Local energies for Rydberg atoms with blockade on a graph of seven sites and eleven bonds

The bonds ⟨ij⟩ are 1–2, 1–3, 1–4, 1–5, 2–4, 2–6, 3–5, 3–6, 4–6, 5–6, 6–7. Each atom is 0 or 1 (excited, at energy δ), and bonded atoms are never both excited. Each allowed flip has amplitude −g. Enclose the lowest eigenvalue E₀ for
  (a) g = 1; δ = 0
  (b) g = 1; δ = 1
  (c) g = 1; δ = −2

Bounds are rounded outwards (lower ones down, upper ones up). Percentages come from the rounded numbers as printed.

(a) No off-diagonal element is positive, so by Perron–Frobenius some ground state is nonnegative and has every symmetry. Up to the site permutations (2 3 4 5) and (2 4), the amplitudes (with their weights) are ψ₁ on 0000000 (1), ψ₂ on 1000000 (1), ψ₃ on 0100000 (4), ψ₄ on 0000010 (1), ψ₅ on 0000001 (1), ψ₆ on 1000010 (1), ψ₇ on 1000001 (1), ψ₈ on 0110000 (4), ψ₉ on 0100001 (4), ψ₁₀ on 0110001 (4). The weight w counts the configurations that share an amplitude. H is symmetric for the squared norm Σ wψ², and ⟨H⟩ = Σ wψ(Hψ)/Σ wψ². On the amplitudes, H acts as
  (Hψ)₁ = −ψ₂ − 4ψ₃ − ψ₄ − ψ₅
  (Hψ)₂ = −ψ₁ − ψ₆ − ψ₇
  (Hψ)₃ = −ψ₁ − 2ψ₈ − ψ₉
  (Hψ)₄ = −ψ₁ − ψ₆
  (Hψ)₅ = −ψ₁ − ψ₇ − 4ψ₉
  (Hψ)₆ = −ψ₂ − ψ₄
  (Hψ)₇ = −ψ₂ − ψ₅
  (Hψ)₈ = −2ψ₃ − ψ₁₀
  (Hψ)₉ = −ψ₃ − ψ₅ − 2ψ₁₀
  (Hψ)₁₀ = −ψ₈ − 2ψ₉
The row sums are −7, −3, −4, −2, −6, −2, −2, −3, −4, −3, so E₀ ≥ −7 (Gershgorin).

For any positive ψ, the lowest level is a weighted average of the entry-by-entry ratios Hψ/ψ, as the overlap of ψ with that nonnegative ground state shows. So the least ratio is a lower bound (Barta), while ⟨H⟩ is an upper bound. ψ = (5, 2, 3, 2, 5, 1, 2, 2, 3, 2) gives Hψ = (−21, −8, −12, −6, −19, −4, −7, −8, −12, −8), with ratios −4.2, −4, −4, −3, −3.8, −4, −3.5, −4, −4, −4. The least gives E₀ ≥ −21/5 = −4.2, and ⟨H⟩ = (−105 − 16 − 144 − 12 − 95 − 4 − 14 − 64 − 144 − 64)/(25 + 4 + 36 + 4 + 25 + 1 + 4 + 16 + 36 + 16) = −662/167 ≤ −3.9640.

ψ = (20, 8, 12, 6, 19, 4, 7, 8, 12, 8) gives Hψ = (−81, −31, −48, −24, −75, −14, −27, −32, −47, −32), with ratios of about −4.05, −3.875, −4, −4, −3.95, −3.5, −3.86, −4, −3.92, −4. The least gives E₀ ≥ −4.05, and ⟨H⟩ = (−1620 − 248 − 2304 − 144 − 1425 − 56 − 189 − 1024 − 2256 − 1024)/(400 + 64 + 576 + 36 + 361 + 16 + 49 + 256 + 576 + 256) = −147/37 ≤ −3.9729.

Hence −4.05 ≤ E₀ ≤ −3.9729, a gap of 1.9% of the trial energy's depth below the best unsymmetrized configuration (at 0). Numerically (uncertified) E₀ ≈ −3.9743, so the lower bound has 98% of the slack.

(b) Now
  (Hψ)₁ = −ψ₂ − 4ψ₃ − ψ₄ − ψ₅
  (Hψ)₂ = −ψ₁ + ψ₂ − ψ₆ − ψ₇
  (Hψ)₃ = −ψ₁ + ψ₃ − 2ψ₈ − ψ₉
  (Hψ)₄ = −ψ₁ + ψ₄ − ψ₆
  (Hψ)₅ = −ψ₁ + ψ₅ − ψ₇ − 4ψ₉
  (Hψ)₆ = −ψ₂ − ψ₄ + 2ψ₆
  (Hψ)₇ = −ψ₂ − ψ₅ + 2ψ₇
  (Hψ)₈ = −2ψ₃ + 2ψ₈ − ψ₁₀
  (Hψ)₉ = −ψ₃ − ψ₅ + 2ψ₉ − 2ψ₁₀
  (Hψ)₁₀ = −ψ₈ − 2ψ₉ + 3ψ₁₀
The row sums are −7, −2, −3, −1, −5, 0, 0, −1, −2, 0, so E₀ ≥ −7.

ψ = (5, 2, 2, 2, 4, 1, 2, 1, 2, 1) gives Hψ = (−16, −6, −7, −4, −11, −2, −2, −3, −4, −2), with ratios −3.2, −3, −3.5, −2, −2.75, −2, −1, −3, −2, −2. The least gives E₀ ≥ −7/2 = −3.5, and ⟨H⟩ = (−80 − 12 − 56 − 8 − 44 − 2 − 4 − 12 − 32 − 8)/(25 + 4 + 16 + 4 + 16 + 1 + 4 + 4 + 16 + 4) = −129/47 ≤ −2.7446.

ψ = (14, 5, 6, 4, 9, 2, 3, 3, 4, 2) gives Hψ = (−42, −14, −18, −12, −24, −5, −8, −8, −11, −5), with ratios of about −3, −2.8, −3, −3, −2.67, −2.5, −2.67, −2.67, −2.75, −2.5. The least gives E₀ ≥ −3, and ⟨H⟩ = (−588 − 70 − 432 − 48 − 216 − 10 − 24 − 96 − 176 − 40)/(196 + 25 + 144 + 16 + 81 + 4 + 9 + 36 + 64 + 16) = −1700/591 ≤ −2.8764.

Hence −3 ≤ E₀ ≤ −2.8764, a gap of 4.3% of the trial energy's depth below the best unsymmetrized configuration (at 0). Numerically E₀ ≈ −2.8855, so the lower bound has 93% of the slack.

(c) Now
  (Hψ)₁ = −ψ₂ − 4ψ₃ − ψ₄ − ψ₅
  (Hψ)₂ = −ψ₁ − 2ψ₂ − ψ₆ − ψ₇
  (Hψ)₃ = −ψ₁ − 2ψ₃ − 2ψ₈ − ψ₉
  (Hψ)₄ = −ψ₁ − 2ψ₄ − ψ₆
  (Hψ)₅ = −ψ₁ − 2ψ₅ − ψ₇ − 4ψ₉
  (Hψ)₆ = −ψ₂ − ψ₄ − 4ψ₆
  (Hψ)₇ = −ψ₂ − ψ₅ − 4ψ₇
  (Hψ)₈ = −2ψ₃ − 4ψ₈ − ψ₁₀
  (Hψ)₉ = −ψ₃ − ψ₅ − 4ψ₉ − 2ψ₁₀
  (Hψ)₁₀ = −ψ₈ − 2ψ₉ − 6ψ₁₀
The row sums are −7, −5, −6, −4, −8, −6, −6, −7, −8, −9, so E₀ ≥ −9.

ψ = (3, 1, 3, 1, 5, 1, 2, 3, 5, 6) gives Hψ = (−19, −8, −20, −6, −35, −6, −14, −24, −40, −49), with ratios of about −6.33, −8, −6.67, −6, −7, −6, −7, −8, −8, −8.17. The least gives E₀ ≥ −49/6 ≥ −8.1667, and ⟨H⟩ = (−57 − 8 − 240 − 6 − 175 − 6 − 28 − 288 − 800 − 1176)/(9 + 1 + 36 + 1 + 25 + 1 + 4 + 36 + 100 + 144) = −928/119 ≤ −7.7983.

ψ = (5, 2, 6, 2, 11, 2, 4, 8, 14, 19) gives Hψ = (−39, −15, −47, −11, −87, −12, −29, −63, −111, −150), with ratios of about −7.8, −7.5, −7.83, −5.5, −7.91, −6, −7.25, −7.875, −7.93, −7.89. The least gives E₀ ≥ −111/14 ≥ −7.9286, and ⟨H⟩ = (−195 − 30 − 1128 − 22 − 957 − 24 − 116 − 2016 − 6216 − 11400)/(25 + 4 + 144 + 4 + 121 + 4 + 16 + 256 + 784 + 1444) = −3684/467 ≤ −7.8886.

Hence −7.9286 ≤ E₀ ≤ −7.8886, a gap of 2.1% of the trial energy's depth below the best unsymmetrized configuration (at −6). Numerically E₀ ≈ −7.8936, so the lower bound has 88% of the slack.